The one-dimensional soft-Coulomb model of H₄

Four electrons on a continuous line repel by w(r) = 1/√(r² + 0.25), in atomic units. Fixed nuclei of charges 1, 1, 1 and 1 at x = −3.25, −1.25, 1.75 and 3.25 attract each with v(x) = −1/√((x + 3.25)² + 0.25) − 1/√((x + 1.25)² + 0.25) − 1/√((x − 1.75)² + 0.25) − 1/√((x − 3.25)² + 0.25). E is the lowest singlet, and E′ the lowest triplet. Nuclear repulsion is not included.

Bounds, including those on v and orbital energies, are rounded outwards (lower ones down, upper ones up). Gaps come from the printed numbers.

Cutting the line at ±11 with Neumann conditions can only lower E, and v ≥ −0.389 outside. With one, two, three or four electrons out there, their repulsion dropped and the rest bounded as below, the energy is at least −6.032 − 0.389 = −6.421, −4.683 − 2 × 0.389 = −5.461, −2.571 − 3 × 0.389 = −3.738 or −4 × 0.389 = −1.556. So a lower bound for |x| < 11 holds on the whole line, up to −6.421.

At the nuclei, v(−3.25) = −2 − 1/√4.25 − 1/√25.25 − 1/√42.5 = −2.837, v(−1.25) = −1/√4.25 − 2 − 1/√9.25 − 1/√20.5 = −3.035, v(1.75) = −1/√25.25 − 1/√9.25 − 2 − 1/√2.5 = −3.160 and v(3.25) = −1/√42.5 − 1/√20.5 − 1/√2.5 − 2 = −3.007. Inside the cuts, orbitals 1 to 5 have energies of at least −2.571, −2.367, −1.922, −1.734, −1.121. Dropping w gives E ≥ −2 × 2.571 − 2 × 2.367 = −9.876.

A preliminary trial state gives E ≤ −6.97. Bazley's inequality w ≥ P[P(w + c)⁻¹P]⁻¹P − c holds for any projection P and shift c > 0. If P keeps the orbital products with energy under the cutoff −6.97 + 6c, all others stay at or above −6.97, and a finite matrix gives the bound. Projected singly, the pairs in the orbitals (1,1,2,2), even or odd under exchange, would trade means for harmonic means:
pair | number | ⟨w⟩ | 1/⟨1/(w + 0.05)⟩ − 0.05
(1,1) even | 1 | 1.097 | 0.823
(1,2) odd | 3 | 0.324 − 0.050 ≈ 0.274 | 0.246
(1,2) even | 1 | 0.324 + 0.050 ≈ 0.374 | 0.271
(2,2) even | 1 | 0.996 | 0.684
First order is about −9.876 + 1.097 + 3 × 0.274 + 0.374 + 0.996 ≈ −6.587. The cutoff −6.67 keeps 141 singlets and gives −7.049. The best trial state's main configurations in the first eight orbitals have these uncertified weights.
orbitals | energy | in that matrix's lowest state | in the best trial state
(1,1,2,2) | −2 × 2.571 − 2 × 2.367 = −9.876 | 0.6968 | 0.6656
(1,1,2,3) | −2 × 2.571 − 2.367 − 1.922 = −9.431 | 0.0825 | 0.0800
(1,1,2,4) | −2 × 2.571 − 2.367 − 1.734 = −9.243 | 0.0485 | 0.0483
(1,1,3,3) | −2 × 2.571 − 2 × 1.922 = −8.986 | 0.0228 | 0.0257
(1,1,3,4) | −2 × 2.571 − 1.922 − 1.734 = −8.798 | 0.0188 | 0.0214
(1,2,2,5) | −2.571 − 2 × 2.367 − 1.121 = −8.426 | 0.0141 | 0.0178
(1,2,2,3) | −2.571 − 2 × 2.367 − 1.922 = −9.227 | 0.0185 | 0.0166
all others | – | 0.0980 | 0.1246

Rayleigh–Ritz with walls at ±11 gives upper bounds, and gaps are relative to w's effect, 2.88.
c | cutoff | Neumann states | lower | upper | gap | time
0.05 | −6.67 | 141 | −7.049 | −6.986 | 2.2% | 70 ms
0.2 | −5.77 | 349 | −7.028 | −6.995 | 1.1% | 0.13 s
0.5 | −3.97 | 1432 | −7.014 | −7.000 | 0.49% | 1.1 s
So −7.014 ≤ E ≤ −7.000. Removing electrons in turn (the least spin is lowest, by Lieb–Mattis) leaves H₄⁺ in [−6.0282, −6.0213], costing 0.9718 to 0.9927, then H₄²⁺ in [−4.68295, −4.68294], costing 1.33835 to 1.34526, then H₄³⁺ in [−2.57071, −2.57070], costing 2.11223 to 2.11225.

The same method encloses the other state.
state | bound without w (inside the cuts) | main orbitals and weight | lower | upper | minus E
lowest triplet | −9.431 | (1,1,2,3), 62% | −6.854 | −6.831 | [0.146, 0.183]

Moving the four nuclei gives:
spacings | nuclear repulsion | that plus E | E′ − E
1, 2, 0.5 | 3.7976 | [−5.079, −5.026] | [0.559, 0.658]
1.5, 2.5, 1 | 2.6490 | [−5.182, −5.143] | [0.314, 0.389]
2, 3, 1.5 | 2.0196 | [−4.995, −4.980] | [0.146, 0.183]
2.5, 3.5, 2 | 1.6321 | [−4.842, −4.825] | [0.050, 0.085]
3.5, 4.5, 3 | 1.1811 | [−4.7161, −4.7137] | [0.0044, 0.0111]
So along this path the total has a local minimum between (1, 2, 0.5) and (2, 3, 1.5).